Lattice gas on the ABC-stacked kagome lattice, with V₁, V₂, V₃ and V₄

The infinite ABC-stacked kagome lattice has sites (3,0,0), (1,1,0), (0,1,1), repeated with periods (2,0,1), (0,2,−1) and (−2,2,1), with metric R² = x² + xy + y² + 4z². Each site has an occupation n = 0 or 1, and H = Σ V nᵢnⱼ, counting each pair once, with couplings labelled by symmetry class.

class | R² | example | pairs per site
1 | 3 | (3,0,0) to (1,1,0) | 2
2 | 5 | (1,1,0) to (0,1,1) | 2
3 | 8 | (−2,1,0) to (0,1,1) | 2
4 | 9 | (3,0,0) to (0,3,0) | 2

Bound the least energy per site E₀ at each density θ from 0 to 1/2, for (V₁, V₂, V₃, V₄) = (6, 5, −4, 4), (12, 4, 3, 1) and (12, 3, 1, 1).

With spatial averages θ = ⟨n⟩ and P = ⟨nᵢnⱼ⟩, the energy per site is E = 2V₁P₁ + 2V₂P₂ + 2V₃P₃ + 2V₄P₄. An inequality that holds in every state of a small cluster can be averaged over all the cluster's symmetry images. That makes it a linear constraint on these moments in any configuration, periodic or not. Below, a, b, c, … are the values on a cluster's sites, in order, and brackets give the classes of their pairs. Coexisting domains of two structures attain the chord between their points (θ, E). Kanamori's method proves a chord to be E₀ by writing E minus the chord as a sum of nonnegative terms.

For (6, 5, −4, 4), E = 12P₁ + 10P₂ − 8P₃ + 8P₄. A search of periodic cells suggests these structures, with moments (θ, P₁, P₂, P₃, P₄):
I: the empty lattice; (0, 0, 0, 0, 0); E = 0
II: particles only where x ≡ 0 mod 2 (3-site cell, space group C2/m); (1/3, 0, 0, 1/3, 0); E = −8/3
III: vacancies only where x ≡ 0 mod 2 (3-site cell, space group C2/m); (2/3, 1/3, 1/3, 2/3, 1/3); E = 14/3

On the pair a (−2,1,0), b (0,1,1) [in class 3], L₁ = ⟨b(1−a)⟩ = θ − P₃ ≥ 0.
Chord I–II is exact, as E + 8θ = 8L₁ + 12P₁ + 10P₂ + 8P₄ ≥ 0.
On the right triangle a (2,−1,0), b (1,1,0), c (0,1,1) [ab in class 1; bc in 2; ac in 3], the integer N = a+b−c has ⟨N⟩ = θ and ⟨N²⟩ = 3θ + 2P₁ − 2P₂ − 2P₃, so N(N−1) ≥ 0 gives L₂ = θ + P₁ − P₂ − P₃ ≥ 0.
On (1,−2,0), (−2,1,0), (1,1,0) [all pairs in class 4], (a+b+c−1)(a+b+c−2) ≥ 0 gives L₃ = 1 − 3θ + 3P₄ ≥ 0.
On (1,1,0), (0,1,1), (1,2,1) [bc in 1; ab, ac in 2], (a+b+c−1)(a+b+c−2) ≥ 0 gives L₄ = 1 − 3θ + P₁ + 2P₂ ≥ 0.
Chord II–III is exact, as E − (22θ − 10) = (10/3)L₁ + (14/3)L₂ + (8/3)L₃ + (22/3)L₄ ≥ 0.

So at chemical potential μ the ground state has θ = 1/3 for −8 < μ < 22. A linear program at fixed θ also bounds E₀, starting from the range that the one-site moment leaves each term alone (Fréchet's inequalities). At the θ of II these already give E₀ ≥ −8/3, which it attains. The L add nothing there.

For (12, 4, 3, 1), E = 24P₁ + 8P₂ + 6P₃ + 2P₄. The candidates are:
I: θ = 0, E = 0
IV: particles only at (1,1,0), (−1,0,1), (2,3,1), (2,1,2), with periods (4,−2,0), (0,4,−2), (2,4,2) (18-site cell, space group C2/c); (2/9, 0, 0, 0, 0); E = 0
V: particles only at (1,−2,0), (1,1,0), (3,−2,1), (−1,3,1), (2,3,1), (2,1,2), with periods (4,0,2), (0,4,−2), (−4,4,2) (24-site cell, space group R-3c); (1/4, 0, 0, 0, 1/8); E = 1/4
VI: particles only at (1,1,0), (0,1,1), with periods (2,2,0), (−2,4,0), (0,2,2) (6-site cell, space group C2/c); (1/3, 0, 1/6, 0, 0); E = 4/3
VII: particles only at (−3,0,0), (1,1,0), (0,3,0), (−1,0,1), (0,1,1), (2,3,1), (2,1,2), (1,1,3), with periods (4,−2,0), (0,4,−2), (2,4,2) (18-site cell, space group C2/c); (4/9, 1/9, 1/9, 1/6, 1/6); E = 44/9
VIII: particles only where x + y + z ≡ 0 mod 2 (6-site cell, space group C2/m); (1/2, 1/6, 1/3, 0, 1/6); E = 7

Chord I–IV is exact, as E = 24P₁ + 8P₂ + 6P₃ + 2P₄ ≥ 0.
On (3,0,0), (1,−1,1), (0,1,1) [bc in 1; ab, ac in a further class 5, with R² = 11], (b+c−a)(b+c−a−1) ≥ 0 gives θ + P₁ − 2P₅ ≥ 0. On a (3,0,0), b (1,1,0), c (0,1,1), d (3,1,1), e (1,2,1) [ab, ce, de in 1; ad, bc, be in 2; ae, bd in 3; cd in 4; ac in 5], N = a+b+c+d+e has ⟨N⟩ = 5θ and ⟨N²⟩ = 5θ + 6P₁ + 6P₂ + 4P₃ + 2P₄ + 2P₅, so (N−1)(N−2) ≥ 0 gives 1 − 5θ + 3P₁ + 3P₂ + 2P₃ + P₄ + P₅ ≥ 0. Adding these two with weights 1 and 2 cancels P₅ and leaves L₅ = 2 − 9θ + 7P₁ + 6P₂ + 4P₃ + 2P₄ ≥ 0.
Chord IV–V is exact, as E − (9θ − 2) = L₅ + 17P₁ + 2P₂ + 2P₃ ≥ 0.
On the rectangle a (2,−1,0), b (1,1,0), c (1,−1,1), d (0,1,1) [ab, cd in 1; ac, bd in 2; ad, bc in 3], N = a+b+c+d has ⟨N⟩ = 4θ and ⟨N²⟩ = 4θ + 4P₁ + 4P₂ + 4P₃, so (N−1)(N−2) ≥ 0 gives L₆ = 1 − 4θ + 2P₁ + 2P₂ + 2P₃ ≥ 0.
Chord V–VI is exact, as E − (13θ − 3) = L₅ + L₆ + 15P₁ ≥ 0.
On (2,−1,0), (3,0,0), (1,1,0) [all pairs in class 1], (a+b+c−1)(a+b+c−2) ≥ 0 gives L₇ = 1 − 3θ + 3P₁ ≥ 0.
On the tetrahedron a (3,0,0), b (1,1,0), c (0,3,0), d (1,2,1) [ab, bc in 1; bd, cd in 2; ad in 3; ac in 4], N = a+b+c+d has ⟨N⟩ = 4θ and ⟨N²⟩ = 4θ + 4P₁ + 4P₂ + 2P₃ + 2P₄, so (N−1)(N−2) ≥ 0 gives L₈ = 1 − 4θ + 2P₁ + 2P₂ + P₃ + P₄ ≥ 0.
Chord VI–VII is exact, as E − (32θ − 28/3) = 2L₆ + (16/3)L₇ + 2L₈ ≥ 0.
On (3,0,0), (1,−1,1), (0,1,1) [bc in 1; ab, ac in 5], (b+c−a)(b+c−a−1) ≥ 0 gives θ + P₁ − 2P₅ ≥ 0. On a (3,0,0), b (1,1,0), c (0,1,1), d (3,1,1), e (1,2,1) [ab, ce, de in 1; ad, bc, be in 2; ae, bd in 3; cd in 4; ac in 5], N = a+b+c+d+e has ⟨N⟩ = 5θ and ⟨N²⟩ = 5θ + 6P₁ + 6P₂ + 4P₃ + 2P₄ + 2P₅, so (N−2)(N−3) ≥ 0 gives 3 − 10θ + 3P₁ + 3P₂ + 2P₃ + P₄ + P₅ ≥ 0. Adding these two with weights 1 and 2 cancels P₅ and leaves L₉ = 6 − 19θ + 7P₁ + 6P₂ + 4P₃ + 2P₄ ≥ 0.
Chord VII–VIII is exact, as E − (38θ − 12) = L₆ + 5L₇ + L₉ ≥ 0.
So θ = 2/9 for 0 < μ < 9, θ = 1/4 for 9 < μ < 13, θ = 1/3 for 13 < μ < 32 and θ = 4/9 for 32 < μ < 38. At θ = 1/3 the linear program's bound, with Fréchet's inequalities always kept, drops from 4/3 to 10/9 without L₆. No other single L matters there.

For (12, 3, 1, 1), E = 24P₁ + 6P₂ + 2P₃ + 2P₄. The candidates are:
I: θ = 0, E = 0
IV: θ = 2/9, E = 0
II: θ = 1/3, E = 2/3
VII: θ = 4/9, E = 4
IX: particles only where 2x − 3y + 4z ≡ 0, 1, 3, 6, 8, 11, 13, 14 mod 16 (24-site cell, space group P2₁/c); (1/2, 1/6, 1/6, 1/4, 1/6); E = 35/6

Chord I–IV is exact, as E = 24P₁ + 6P₂ + 2P₃ + 2P₄ ≥ 0.
On a (2,−1,0), b (3,0,0), c (1,1,0), d (1,−1,1), e (0,1,1), f (1,2,1), add these lines, whose means follow the arrows:
  b − 2(a + c + d + e + f) → −9θ
  3(de + ef) + 2ac → 8P₁
  2(ad + ce + cf) → 6P₂
  2(ae + cd) − bf → 3P₃
  3df → 3P₄
  2af − (bd + be) → 0, in class 5
Over 2⁶ states the least sum is −2, so L₁₀ = 2 − 9θ + 8P₁ + 6P₂ + 3P₃ + 3P₄ ≥ 0.
Chord IV–II is exact, as E − (6θ − 4/3) = (2/3)L₁₀ + (56/3)P₁ + 2P₂ ≥ 0.
Chord II–VII is exact, as E − (30θ − 28/3) = L₄ + (19/3)L₇ + 2L₈ ≥ 0.
On a (1,−2,0), b (−1,−1,0), c (2,−1,0), d (−2,1,0), e (1,1,0), f (−1,2,0), g (1,−1,1), k (−1,0,1), l (0,1,1), add:
  −4(a + b + c + d + e + f + g + k + l) → −36θ
  2(ab + ac + bd + ce + df + ef) + gk + gl + kl → 15P₁
  2(ag + bk + cg + dk + el + fl) → 12P₂
  ak + bg + cl + dl + eg + fk → 6P₃
  ad + ae + bc + bf + cf + de → 6P₄
Over 2⁹ states the least sum is −11, so L₁₁ = 11 − 36θ + 15P₁ + 12P₂ + 6P₃ + 6P₄ ≥ 0.
Chord VII–IX is exact, as E − (33θ − 32/3) = L₄ + 6L₇ + (1/3)L₁₁ ≥ 0.
So θ = 2/9 for 0 < μ < 6, θ = 1/3 for 6 < μ < 30 and θ = 4/9 for 30 < μ < 33.

The searches whose results were kept took 0.6 s, with candidate clusters and inequalities already listed.